Weighted clusters for the spin-1/2 XY model on the pendant-spin honeycomb lattice, J = (1, 1), Δ = 0

Spins 1/2 sit on the infinite honeycomb lattice with one extra site hanging from every site. Its 2D cell has four sites (A1, A2, B1, B2), and A2(−1,0) is A2 shifted by (−1,0) cells. Each cell's five bonds form two symmetry classes:
class 1, J₁ = 1: A1–A2, A1–A2(−1,0), A1–A2(0,−1) (making a connected net)
class 2, J₂ = 1: A1–B2, A2–B1 (to the pendant sites, making dimers)
H = Σ J (SˣᵢSˣⱼ + SʸᵢSʸⱼ + Δ SᶻᵢSᶻⱼ) counts each bond once, with Δ = 0 and ħ = 1. Bound the ground-state energy per site, e.

Bounds are rounded outwards (lower ones down, upper ones up). Unless stated otherwise, gaps and percentages come from the printed numbers.

Let t₁, t₂ be the means of ⟨SˣSˣ + SʸSʸ⟩ over each class and z₁, z₂ those of ⟨SᶻSᶻ⟩ over each class. Then e = 0.75 t₁ + 0.5 t₂. One bond splits by its total Sᶻ, with levels −0.5, 0.5, 0. Term by term, e ≥ −(5/4) × 0.5 = −0.6250.

Any state bounds e from above. These repeat a unit along the given cell vectors, perhaps with commuting or disjoint gates on top, so that interval arithmetic can evaluate them on the infinite lattice.
optimized unit | repeated by | e ≤
four unentangled spins | (1,0) (0,1) | −0.3125 + 10⁻⁶
four spins with 5 commuting gates exp(−iθSᶻSᶻ), one a bond, in local axes | (1,0) (0,1) | −0.3471
one 16-site cluster | (2,0) (0,2) | −0.3456
one 16-site cluster joined by three 4-site gates | (2,−2) (1,1) | −0.3514

For Anderson's cluster bound, spread one cell's total couplings, 3 for t₁, 2 for t₂, 0 for z₁ and 0 for z₂, over the matching terms in a cluster, to make an operator W. Averaged over its symmetry copies, ⟨W⟩ = 4e in the ground state, so e ≥ λ/4 for its lowest eigenvalue λ. The weights can be tuned, and other terms added with weights that cancel over equivalent places, since neither changes that average. These are six of 37 clusters tried with tuned weights, each the best trade-off of bound and simplicity in its size range, except V, picked as a weaker contrast:
I, A1 with its four neighbours: A1, B2, A2, A2(−1,0), A2(0,−1)
II, A1 with its four neighbours and two further sites: A1, A2, B2, A2(−1,0), A2(0,−1), B1(−1,0), B1(0,−1)
III, A1 with its four neighbours and four further sites: A1, A2, B2, A2(−1,0), A2(0,−1), B1(−1,0), B1(0,−1), A1(1,−1), A1(−1,1)
IV, A1 with its four neighbours and seven further sites: A1, A2, B2, A2(−1,0), A2(0,−1), B1, B1(−1,0), B1(0,−1), A1(1,−1), A1(−1,1), A1(−1,0), A1(0,−1)
V, a class-1 hexagon with six of its twelve neighbours: A1, A2, A1(1,0), A2(1,−1), A1(1,−1), A2(0,−1), B1, B2, B1(0,−1), B2(1,0), B1(1,−1), B2(1,−1)
VI, A1 with its four neighbours and nine further sites: A1, B2, A2, A2(−1,0), A2(0,−1), B1, B1(−1,0), B1(0,−1), A1(1,0), A1(−1,0), A1(0,1), A1(0,−1), A1(1,−1), A1(−1,1)

The table has certified lower bounds on e, with the number of free weights in brackets. The gap is from a row's best bound to the best trial state's energy, relative to that energy's magnitude, 0.3514.
cluster | sites | bonds by class | equal weights | tuned weights | added pair terms | added four-site terms | gap | seconds
I | 5 | 3+1 | −0.3908 | none free | none free | none free | 11% | <0.1
II | 7 | 3+3 | −0.3906 | −0.3788 (4) | −0.3734 (12) | −0.3733 (69) | 6.2% | 0.5
III | 9 | 5+3 | −0.3854 | −0.3734 (6) | −0.3686 (20) | not run | 4.9% | 0.6
IV | 12 | 7+4 | −0.3858 | −0.3668 (10) | −0.3618 (50) | not run | 3.0% | 5
V | 12 | 6+6 | −0.3741 | none free | none free | none free | 6.5% | 0.6
VI | 14 | 9+4 | −0.3800 | −0.3644 (4) | −0.3612 (16) | not run | 2.8% | 13
On VI, tuned weights close 55% of the gap from −0.3800 and added pair terms 11%. The 9 sites of III beat the 12 of V by 0.0055.

Number the sites of IV from 1 to 12. Each row's terms share its weight evenly.
for | terms | equal weight | mean in a ground state of that W | tuned weight
t₁ | 1–2 | 3/7 | −0.197 | 0.56
t₁ | 1–4, 1–5 | 6/7 | −0.200 | 2.07
t₁ | 4–10, 5–9 | 6/7 | −0.315 | 0.18
t₁ | 4–11, 5–12 | 6/7 | −0.315 | 0.19
t₂ | 1–3 | 0.5 | −0.380 | 0.42
t₂ | 2–6 | 0.5 | −0.450 | 0.34
t₂ | 4–7, 5–8 | 1 | −0.331 | 1.24
z₁ | 1–2 | 0 | −0.033 | −0.02
z₁ | 1–4, 1–5 | 0 | −0.025 | −0.74
z₁ | 4–10, 5–9 | 0 | −0.068 | 0.38
z₁ | 4–11, 5–12 | 0 | −0.068 | 0.38
z₂ | 1–3 | 0 | −0.133 | 0.54
z₂ | 2–6 | 0 | −0.202 | −0.19
z₂ | 4–7, 5–8 | 0 | −0.083 | −0.35
Equal weights let t₁ be −0.315 on 4–10 but −0.197 on the equivalent 1–2. Tuning gives these two terms the weights 0.090 and 0.56, and both means become −0.262 in a mixture of the tuned W's lowest states. For total Sᶻ = 0, 1, 2, 3, 4, W's lowest levels are −1.4668, −1.4607, −1.4377, −1.3627, −1.1654, and no other sector goes below the least of them. With these rounded weights, interval Cholesky factorization proves W ≥ −1.4669, so e ≥ −0.3668.

That optimum still tells apart operators that the lattice makes equivalent. Added terms equalize the sets (a), (b) and (c) in turn, each the best of up to four tried, using 15 of the 40 further free weights.
set | added terms | mean just before its turn | weight
(a) | SˣSˣ + SʸSʸ on 1–6 | 0.224 | −0.309
(a) | SˣSˣ + SʸSʸ on 1–7, 1–8 | 0.238 | −0.261
(a) | SˣSˣ + SʸSʸ on 2–3 | 0.247 | 0.028
(a) | SˣSˣ + SʸSʸ on 3–4, 3–5 | 0.245 | 0.121
(a) | SˣSˣ + SʸSʸ on 7–10, 8–9 | 0.255 | 0.186
(a) | SˣSˣ + SʸSʸ on 7–11, 8–12 | 0.255 | 0.235
(b) | SˣSˣ + SʸSʸ on 1–9, 1–10 | 0.215 | −0.093
(b) | SˣSˣ + SʸSʸ on 1–11, 1–12 | 0.215 | −0.04
(b) | SˣSˣ + SʸSʸ on 2–4, 2–5 | 0.230 | 0.086
(b) | SˣSˣ + SʸSʸ on 4–5 | 0.225 | −0.13
(b) | SˣSˣ + SʸSʸ on 9–12, 10–11 | 0.285 | 0.24
(b) | SˣSˣ + SʸSʸ on 11–12 | 0.300 | −0.063
(c) | Sᶻ₁Sᶻ₉, Sᶻ₁Sᶻ₁₀ | −0.005 | 0.045
(c) | Sᶻ₁Sᶻ₁₁, Sᶻ₁Sᶻ₁₂ | −0.003 | 0.076
(c) | Sᶻ₂Sᶻ₄, Sᶻ₂Sᶻ₅ | −0.002 | 0.068
(c) | Sᶻ₄Sᶻ₅ | −0.006 | −0.126
(c) | Sᶻ₁₀Sᶻ₁₁, Sᶻ₉Sᶻ₁₂ | 0.003 | 0.028
(c) | Sᶻ₁₁Sᶻ₁₂ | −0.011 | −0.091
The 14 earlier weights are now 0.278, 1.53, 0.539, 0.653, 1.042, −0.066, 1.024, 0.292, −0.025, −0.071, −0.196, −0.052, 0.181, −0.129. With this rounding, W ≥ −1.4540, so e ≥ −0.3635, a gain of 0.0033. With unrounded weights, the three steps bring 47%, 46% and 7% of the gain. The table's −0.3618 comes from a separate certificate, with all 50 free weights tuned to seven decimals.

The best lower bound is the table's entry for VI with added pair terms, whose certificate isn't printed. So −0.3612 ≤ e ≤ −0.3514, which is 0.0389 to 0.0487 below the unentangled state's −0.3125. Quantum Monte Carlo on 896 sites at temperature 1/40 gives an uncertified −0.3530 ± 0.0001, 84% of the way from the lower bound to the upper.
uncertified mean | optimum of cluster VI | best trial state | difference × coefficient in e
t₁ | −0.2553 | −0.2472 | 0.0061
t₂ | −0.3395 | −0.3322 | 0.0037
z₁ | −0.0357 | −0.0348 | 0.0000
z₂ | −0.0940 | −0.0873 | 0.0000
The last column adds up to 0.0098, which is cluster VI's gap.

Retuning cluster IV, without added terms, at other values of Δ gives these bounds, beside its uncertified means:
Δ | e ≥ | t₁ | t₂ | z₁ | z₂
−0.6 | −0.3283 | −0.27 | −0.30 | −0.03 | −0.05
−0.4 | −0.3392 | −0.27 | −0.32 | −0.03 | −0.07
−0.2 | −0.3520 | −0.27 | −0.33 | −0.04 | −0.08
0.2 | −0.3835 | −0.25 | −0.35 | −0.05 | −0.11
0.4 | −0.4022 | −0.24 | −0.36 | −0.05 | −0.12
0.8 | −0.4466 | −0.21 | −0.37 | −0.06 | −0.16
Used as a trial state at another Δ, the original ground state has energy e + (0.75 z₁ + 0.5 z₂)(Δ), which can't be below that row's bound. Since e ≤ −0.3514, Δ = 0.8 gives 0.75 z₁ + 0.5 z₂ ≥ (−0.4466 + 0.3514)/0.8 ≥ −0.119 and Δ = −0.6 gives 0.75 z₁ + 0.5 z₂ ≤ (−0.3283 + 0.3514)/(−0.6) ≤ −0.038.